Order of two Bloch levels at Γ in a tetragonal lattice with space group P4₂mc

A particle in the infinite continuum has H = −∇² + V, with

V = 0.1 C₁ + 0.1 C₂ + 0.1 C₃
C₁ = sin 2z
C₂ = cos x cos z − cos y cos z
C₃ = cos x cos 2z + cos y cos 2z

The coordinates are the phases bᵢ·r of the cell's reciprocal basis, so ∇² = ∂x² + ∂y² + 0.25∂z², with energies in units of ħ²b₁²/2m. Reciprocal vectors G = (h, j, l) have integer entries, and |G|² = h² + j² + 0.25l².

At Bloch vector k = (0, 0, 0), sector A is even under (x, y, z) → (−x, y, z), and odd under (x, −y, z). Sector B is even under (−x, y, z) and (y, x, z + π). Bound their lowest levels, E_A and E_B, and Δ = E_B − E_A.

Bounds and percentage ranges are rounded outwards (lower limits down, upper ones up). Percentages, and bounds on Δ for this V, come from the printed numbers.

Term by term V ≥ −(0.1×1 + 0.1×2 + 0.1×2) = −0.5, and subdividing the cell proves V ≥ v = −0.26.

Sector A has symmetrized waves of kinetic energy 1, 1.25, 1.25, …, of which 13 are needed.

function | kinetic energy t | mean square
f₁ = sin y | 1 | 1/2
f₂ = sin y sin 2z | 2 | 1/4
f₃ = cos x sin y sin z | 2.25 | 1/8
f₄ = cos x sin y cos z | 2.25 | 1/8
f₅ = cos x sin y cos 2z | 3 | 1/8
f₆ = cos x sin y sin 3z | 4.25 | 1/8
f₇ = sin 2y sin z | 4.25 | 1/4
f₈ = sin 2y cos z | 4.25 | 1/4
f₉ = sin 2y cos 2z | 5 | 1/4
f₁₀ = sin y cos 4z | 5 | 1/4
f₁₁ = cos x sin y sin 4z | 6 | 1/8
f₁₂ = sin 2y sin 3z | 6.25 | 1/4
f₁₃ = sin 2y sin 4z | 8 | 1/4

C₁f₁ = f₂
C₂f₁ = f₄ − (1/2) f₈
C₃f₁ = f₅ + (1/2) f₉
Vf₁ = 0.1 f₂ + 0.1 f₄ + 0.1 f₅ − 0.05 f₈ + 0.05 f₉
C₁f₂ = (1/2) f₁ − (1/2) f₁₀
C₂f₂ = (1/2) f₃ + (1/2) f₆ − (1/4) f₇ − (1/4) f₁₂
C₃f₂ = (1/2) f₁₁ + (1/4) f₁₃
Vf₂ = 0.05 f₁ + 0.05 f₃ + 0.05 f₆ − 0.025 f₇ − 0.05 f₁₀ + 0.05 f₁₁ − 0.025 f₁₂ + 0.025 f₁₃

So f₁ has energy θ = 1, and squared couplings (after normalization) w₂ = 0.1²/2 = 0.005, w₄ = 0.1²/4 = 0.0025, w₅ = 0.1²/4 = 0.0025, w₈ = 0.05²/2 = 0.00125 and w₉ = 0.05²/2 = 0.00125. Orthogonal to f₁ and f₂, H ≥ t + v ≥ 1.25 − 0.26 = 0.99. So E = 0.9899 is a lower bound if the Schur complement of H − E on f₁ and f₂ is nonnegative. Each other function lowers that by at most the product of its couplings over t + v − E, which leaves 1/2 × [[a, b], [b, c]], with
a = 0.0101 − 0.0025/1.0001 − 0.0025/1.7501 − 0.00125/3.0001 − 0.00125/3.7501 ≥ 0.00542
c = 0.50505 − 0.000625/1.0001 − 0.0009375/3.0001 − 0.00125/3.7501 − 0.000625/4.7501 − 0.0003125/5.0001 − 0.0003125/6.7501 ≥ 0.50353
b = 0.05
As a > 0 and ac ≥ b², E_A ≥ 0.9899. From above, f₁ + u f₂ has energy (1 + 0.1 u + u²)/(1 + 0.5 u²), and u = −0.1 gives E_A ≤ 0.9951.

Sector B starts at t = 0, 1, 1, …, of which eight are needed.

function | t | mean square
g₁ = 1 | 0 | 1
g₂ = sin 2z | 1 | 1/2
g₃ = cos x cos z − cos y cos z | 1.25 | 1/2
g₄ = cos x sin z − cos y sin z | 1.25 | 1/2
g₅ = cos x cos 2z + cos y cos 2z | 2 | 1/2
g₆ = cos x sin 3z − cos y sin 3z | 3.25 | 1/2
g₇ = cos 4z | 4 | 1/2
g₈ = cos x sin 4z + cos y sin 4z | 5 | 1/2

C₁g₁ = g₂
C₂g₁ = g₃
C₃g₁ = g₅
Vg₁ = 0.1 g₂ + 0.1 g₃ + 0.1 g₅
C₁g₂ = (1/2) g₁ − (1/2) g₇
C₂g₂ = (1/2) g₄ + (1/2) g₆
C₃g₂ = (1/2) g₈
Vg₂ = 0.05 g₁ + 0.05 g₄ + 0.05 g₆ − 0.05 g₇ + 0.05 g₈

Here θ = 0, and w₂ = 0.1²/2 = 0.005, w₃ = 0.1²/2 = 0.005 and w₅ = 0.1²/2 = 0.005. Keeping g₁ and g₂, with E = −0.0128 below 1 − 0.26:
a = 0.0128 − 0.005/1.0028 − 0.005/1.7528 ≥ 0.00496
c = 0.5064 − 0.00125/1.0028 − 0.00125/3.0028 − 0.00125/3.7528 − 0.00125/4.7528 ≥ 0.50414
b = 0.05
As a > 0 and ac ≥ b², E_B ≥ −0.0128. From above, g₁ + u g₂ has energy (0.1 u + 0.5 u²)/(1 + 0.5 u²), and u = −0.1 gives E_B ≤ −0.0049.

So far −1.0079 ≤ Δ ≤ −0.9948, which already puts B lower. Now let P project on a sector's n functions of least kinetic energy, listed above or not. Ritz's upper bound ignores the rest. Schur's lower bound keeps the couplings to them, but lowers V to −0.26 among them. Aronszajn's lowers W = V + 0.26 ≥ 0 to WP(PWP)⁻¹PW, and also bounds the second level, which Temple's inequality needs.

sector | n | Ritz (upper) | Schur | Aronszajn | Temple | (upper − best lower)/splitting | time
A | 1 | 1.000 | 0.988 | 0.989 | no bound | 1.1% | 4 ms
A | 3 | 1.000 | 0.988 | 0.989 | 0.935 | 1.1% | 4 ms
A | 8 | 0.9931 | 0.9908 | 0.9908 | 0.9679 | 0.23% | 5 ms
A | 23 | 0.9910747 | 0.9910678 | 0.9910679 | 0.9909037 | 0.00068% | 7 ms
B | 1 | 0.000 | −0.015 | −0.014 | −0.021 | 1.4% | 5 ms
B | 4 | −0.0049 | −0.0129 | −0.0126 | −0.0159 | 0.77% | 5 ms
B | 9 | −0.011433 | −0.011463 | −0.011462 | −0.011547 | 0.0029% | 5 ms
B | 23 | −0.0114589 | −0.0114605 | −0.0114605 | −0.0114688 | 0.00016% | 6 ms

Hence −1.0025352 ≤ Δ ≤ −1.0025268, and B is lower. Among all the levels at this k (uncertified), E_A is shared by bands 5 and 6 and E_B is band 1.

First-order perturbation theory gives Δ = −1. Second order gives 1 − 0.005/1 − 0.0025/1.25 − 0.0025/2 − 0.00125/3.25 − 0.00125/4 ≈ 0.991053 for A, which is provably too low, by 0.0014% to 0.0022% of |Δ|. For B it gives 0 − 0.005/1 − 0.005/1.25 − 0.005/2 ≈ −0.011500, which is provably too low, by 0.0039% to 0.0041% of |Δ|.

With λV in place of V, the two unrounded second-order sums predict Δ ≈ −1 − 0.002553 λ².

λ | predicted | certified Δ
−1 | −1.00 | [−1.01, −1.00]
0.25 | −1.00 | [−1.01, −1.00]
0.5 | −1.00 | [−1.01, −1.00]
1 | −1.00 | [−1.01, −1.00]
2 | −1.01 | [−1.01, −1.00]
4 | −1.04 | [−1.04, −1.03]